Lehmann's and Ritz's bounds from two functions for a Morse-like well

(a) A particle on the line has H = −d²/dx² + V with V = 2e^(−3x) − 10e^(−x) (ħ²/2m = 1). E₀ < E₁ < … are its levels. Enclose E₀ and E₁ with 2 × 2 matrices.
(b) As in (a), with V = 2e^(−3x) − 16e^(−x).

Bounds, including those on roots, are rounded outwards (lower ones down, upper ones up). Percentage gaps come from the rounded numbers as printed.

(a) Put y = e^(−x) > 0, so that y′ = −y and V = 2y³ − 10y.

Let E₂ mean the edge of the continuum if there is no third level. The Morse potential V₀ = 25y²/4 − 15y has levels eₙ = −(5/2 − n)² for n < 5/2, and a continuum from 0. Since
  V − V₀ = 2y³ − 25y²/4 + 5y = 2y(y − 25/16)² + 15y/128 ≥ 0
min–max gives E₂ ≥ −1/4.

Put K = H + 1/4, and take χ₁ = φ = y³ e^(−3y) and χ₂ = (1/y)φ. Then Kχ₁ = (2y³ − 9y² + 11y − 35/4)φ and Kχ₂ = (2y² − 9y + 5 − 15/(4y))φ. Averaging over the normalized φ², ⟨yⁿ⁺¹⟩/⟨yⁿ⟩ = (n + 6)/6, so ⟨1/y²⟩ = 9/5, ⟨1/y⟩ = 6/5, ⟨y⟩ = 1, ⟨y²⟩ = 7/6, ⟨y³⟩ = 14/9, ⟨y⁴⟩ = 7/3, ⟨y⁵⟩ = 35/9 and ⟨y⁶⟩ = 385/54. Then
  A₁₁ = (χ₁, Kχ₁) = ⟨2y³ − 9y² + 11y − 35/4⟩ = 28/9 − 21/2 + 11 − 35/4 = −185/36
  A₁₂ = (χ₁, Kχ₂) = ⟨2y² − 9y + 5 − 15/(4y)⟩ = 7/3 − 9 + 5 − 9/2 = −37/6
  A₂₂ = (χ₂, Kχ₂) = ⟨2y − 9 + 5/y − 15/(4y²)⟩ = 2 − 9 + 6 − 27/4 = −31/4
  B₁₁ = (Kχ₁, Kχ₁) = ⟨4y⁶ − 36y⁵ + 125y⁴ − 233y³ + 557y²/2 − 385y/2 + 1225/16⟩ = 770/27 − 140 + 875/3 − 3262/9 + 3899/12 − 385/2 + 1225/16 = 11543/432
  B₁₂ = (Kχ₁, Kχ₂) = ⟨4y⁵ − 36y⁴ + 113y³ − 169y² + 335y/2 − 85 + 525/(16y)⟩ = 140/9 − 84 + 1582/9 − 1183/6 + 335/2 − 85 + 315/8 = 769/24
  B₂₂ = (Kχ₂, Kχ₂) = ⟨4y⁴ − 36y³ + 101y² − 105y + 185/2 − 75/(2y) + 225/(16y²)⟩ = 28/3 − 56 + 707/6 − 105 + 185/2 − 45 + 405/16 = 1871/48
and the overlaps are S = [[1, 6/5], [6/5, 9/5]]. A is negative definite, with determinant 259/144.

Write E = −1/4 − s. Ritz's det(A + sS) = 0 is 1296s² − 7920s + 6475 = 0, with roots of at least 185/36 and 35/36. Lehmann's det(B + sA) = 0 is 37296s² − 253152s + 307957 = 0, with roots of at most 5.2 and 1.589. The latter is Ritz's method for 1/K on the vectors Kχ, and gives lower bounds on E₀ and E₁, since K has no third negative level.

So −5.450 ≤ E₀ ≤ −5.388 and −1.839 ≤ E₁ ≤ −1.222, gaps of 1.5% and 15% of the numerical spacing. The uncertified numerical values are −5.4152 and −1.3963.

(b) Put y = e^(−x) > 0, so that y′ = −y and V = 2y³ − 16y.

The Morse potential V₀ = 64y²/9 − 200y/9 has levels eₙ = −(11/3 − n)² for n < 11/3, and a continuum from 0. Since
  V − V₀ + 1/5 = 2y³ − 64y²/9 + 56y/9 + 1/5 = 2y(y − 9/5)² + (4/45)(y − 3/2)² + 2y/225 ≥ 0
min–max gives E₂ ≥ −25/9 − 1/5 = −134/45 > −3.

Put K = H + 3, and take χ₁ = φ = y⁴ e^(−3y) and χ₂ = (1/y)φ. Then Kχ₁ = (2y³ − 9y² + 11y − 13)φ and Kχ₂ = (2y² − 9y + 5 − 6/y)φ. Averaging over the normalized φ², ⟨yⁿ⁺¹⟩/⟨yⁿ⟩ = (n + 8)/6, so ⟨1/y²⟩ = 6/7, ⟨1/y⟩ = 6/7, ⟨y⟩ = 4/3, ⟨y²⟩ = 2, ⟨y³⟩ = 10/3, ⟨y⁴⟩ = 55/9, ⟨y⁵⟩ = 110/9 and ⟨y⁶⟩ = 715/27. Then
  A₁₁ = (χ₁, Kχ₁) = ⟨2y³ − 9y² + 11y − 13⟩ = 20/3 − 18 + 44/3 − 13 = −29/3
  A₁₂ = (χ₁, Kχ₂) = ⟨2y² − 9y + 5 − 6/y⟩ = 4 − 12 + 5 − 36/7 = −57/7
  A₂₂ = (χ₂, Kχ₂) = ⟨2y − 9 + 5/y − 6/y²⟩ = 8/3 − 9 + 30/7 − 36/7 = −151/21
  B₁₁ = (Kχ₁, Kχ₁) = ⟨4y⁶ − 36y⁵ + 125y⁴ − 250y³ + 355y² − 286y + 169⟩ = 2860/27 − 440 + 6875/9 − 2500/3 + 710 − 1144/3 + 169 = 2542/27
  B₁₂ = (Kχ₁, Kχ₂) = ⟨4y⁵ − 36y⁴ + 113y³ − 182y² + 226y − 131 + 78/y⟩ = 440/9 − 220 + 1130/3 − 364 + 904/3 − 131 + 468/7 = 4961/63
  B₂₂ = (Kχ₂, Kχ₂) = ⟨4y⁴ − 36y³ + 101y² − 114y + 133 − 60/y + 36/y²⟩ = 220/9 − 120 + 202 − 152 + 133 − 360/7 + 216/7 = 4213/63
and the overlaps are S = [[1, 6/7], [6/7, 6/7]]. A is negative definite, with determinant 1412/441.

Write E = −3 − s. Ritz's det(A + sS) = 0 is 54s² − 669s + 1412 = 0, with roots of at least 9.69 and 2.698. Lehmann's det(B + sA) = 0 is 38124s² − 487875s + 1131559 = 0, with roots of at most 9.755 and 3.043.

So −12.755 ≤ E₀ ≤ −12.690 and −6.043 ≤ E₁ ≤ −5.698, gaps of 0.93% and 4.9% of the numerical spacing. The uncertified numerical values are −12.7111 and −5.7348.